How much do the electrons of Pa³⁸⁺ repel?

Pa³⁸⁺ (iodine-like protactinium) has 53 electrons and a fixed nucleus, with H = Σᵢ(−½∇ᵢ² − 91/rᵢ) + W (continuum, nonrelativistic, atomic units), where W sums 1/rᵢⱼ over 1378 pairs. Bound ⟨W⟩ and ⟨Σ1/rᵢ⟩ in an exact ground state, of energy E.

Bounds are rounded outwards (lower ones down, upper ones up). The gap and percentages come from the printed numbers.

The Hartree–Fock determinant [Kr] 4d¹⁰ 4f⁷ ⁸S° gives E ≤ −24212. So for any number t, a lower bound L on H + tW gives, in the ground state, t⟨W⟩ ≥ L − E ≥ L + 24212. Smearing the 53 electrons to Gaussians of width s lowers their repulsion, and their difference from a screening charge (charges q shaped like exp(−r²/a²)) has a positive Coulomb energy. Dropping that square gives Onsager's inequality W ≥ Σᵢu(rᵢ) − D, with u(r) = maxₛ[Σq erf(r/√(a² + s²))/r − 1/(√(2π)s)] and D = ΣΣqq′/√(π(a² + a′²)). That leaves independent electrons, whose lowest levels we add up. At t = 0, (q, a) = (1.7, 0.016), (5.4, 0.044), (16, 0.11), (29.9, 0.29) gives D ≤ 6374.06 (the unrounded sum of self-energies near 72.1, 264, 928, 1230 and cross terms near 221, 276, 197, 823, 621, 1740). At a few radii, with one term for each Gaussian and the smeared electron's self-energy last, adding the terms as rounded:

r | best s | u(r) | screened charge 91 − ru
0.01 | 0.011 | 91 + 132 + 163 + 116 − 36 = 466 | 86.3
0.02 | 0.014 | 69 + 124 + 161 + 116 − 28 = 442 | 82.2
0.05 | 0.023 | 33.6 + 91.3 + 150.7 + 114.8 − 17.3 = 373.1 | 72.3
0.1 | 0.036 | 17.0 + 53.3 + 124.5 + 111.1 − 11.1 = 294.8 | 61.5
0.2 | 0.063 | 8.5 + 27.0 + 77.9 + 98.6 − 6.3 = 205.7 | 49.9
0.5 | 0.16 | 3.40 + 10.80 + 31.99 + 57.84 − 2.49 = 101.54 | 40.2
1 | 0.41 | 1.70 + 5.40 + 15.99 + 29.75 − 0.97 = 51.87 | 39.1

Lower bounds on the filled levels of −½∇² − 91/r + u are 1s² −3690.87, 2s² −688.12, 2p⁶ −669.01, 3s² −213.77, 3p⁶ −204.22, 3d¹⁰ −186.03, 4s² −88.99, 4p⁶ −84.51, 4d¹⁰ −76.16, 4f⁷ −64.99, so E ≥ −18186.77 − 6374.06 ≥ −24561. That gap, 349 or 1.4% of the upper bound's size, gets divided by t, so t can't be small, while a large t distorts the atom.

The ground state's kinetic energy is |E| (virial theorem), so rescaling it gives the sharper 2|E| − t⟨W⟩ ≤ 2√(|E||L|). As |E| − √(|E||L|) grows with |E| here, 24212 may stand for |E|. The table shows both versions.

t | L | ⟨W⟩, plain | ⟨W⟩, rescaled
−1 | −31313 | ≤ 7101 | ≤ 6646
−0.95 | −30936 | ≤ 7078 | ≤ 6645
−0.7 | −29110 | ≤ 6998 | ≤ 6676
−0.5 | −27724 | ≤ 7024 | ≤ 6787
−0.3 | −26406 | ≤ 7314 | ≤ 7155
−0.15 | −25464 | ≤ 8347 | ≤ 8242
0.1 | −23983 | ≥ 2290 | ≥ 2295
0.2 | −23423 | ≥ 3945 | ≥ 3977
0.3 | −22882 | ≥ 4433 | ≥ 4495
0.5 | −21866 | ≥ 4692 | ≥ 4811
0.7 | −20956 | ≥ 4651 | ≥ 4819
1 | −19765 | ≥ 4447 | ≥ 4672

At t = −0.95, with u and D multiplied by 0.05, (q, a) = (1.8, 0.016), (7.1, 0.046), (17.5, 0.11), (26.9, 0.22) gives 0.05D ≤ 404.94 (the unrounded sum of self-energies near 4.04, 21.9, 55.5, 65.6 and cross terms near 14.8, 16.0, 12.4, 58.8, 47.9, 108) and, per electron, the lower bounds 1s² −4114.29, 2s² −1014.79, 2p⁶ −1013.63, 3s² −445.60, 3p⁶ −444.94, 3d¹⁰ −443.73, 4s² −248.73, 4p⁶ −248.36, 4d¹⁰ −247.69, 4f⁷ −246.82, so H + tW ≥ −30530.34 − 404.94 ≥ −30936. Hence ⟨W⟩ ≤ 2(24212 − √(24212 × 30936))/(−0.95) ≤ 6645.

At t = 0.7, with u and D multiplied by 1.7, (q, a) = (2.2, 0.018), (7.9, 0.058), (18.9, 0.16), (22.4, 0.54) gives 1.7D ≤ 8025.64 (the unrounded sum of self-energies near 182, 730, 1514, 630 and cross terms near 549, 495, 175, 1683, 625, 1442) and, per electron, the lower bounds 1s² −3481.67, 2s² −535.70, 2p⁶ −507.15, 3s² −112.62, 3p⁶ −100.02, 3d¹⁰ −75.87, 4s² −22.32, 4p⁶ −17.68, 4d¹⁰ −9.48, 5s² −4.05, 5p⁵ −3.00, so H + tW ≥ −12930.32 − 8025.64 ≥ −20956. Hence ⟨W⟩ ≥ 2(24212 − √(24212 × 20956))/0.7 ≥ 4819.

So 4819 ≤ ⟨W⟩ ≤ 6645, around the determinant's 6142. The width is 30% of that value and 5.2 times the energy gap, and rescaling removed 21% of the plain interval. The virial theorem also gives 91⟨Σ1/rᵢ⟩ = ⟨W⟩ + 2|E|, so ⟨Σ1/rᵢ⟩ is between (4819 + 48424)/91 ≥ 585 and (6645 + 49122)/91 ≤ 613. The determinant has 2 × 90.4 + 2 × 21.5 + 6 × 21.5 + 2 × 8.5 + 6 × 8.4 + 10 × 8.4 + 2 × 4.0 + 6 × 3.9 + 10 × 3.8 + 7 × 3.7 ≈ 600, subshell by subshell. The ratio of repulsion to nuclear attraction, ⟨W⟩/(⟨W⟩ + 2|E|), lies between 0.089 and 0.121.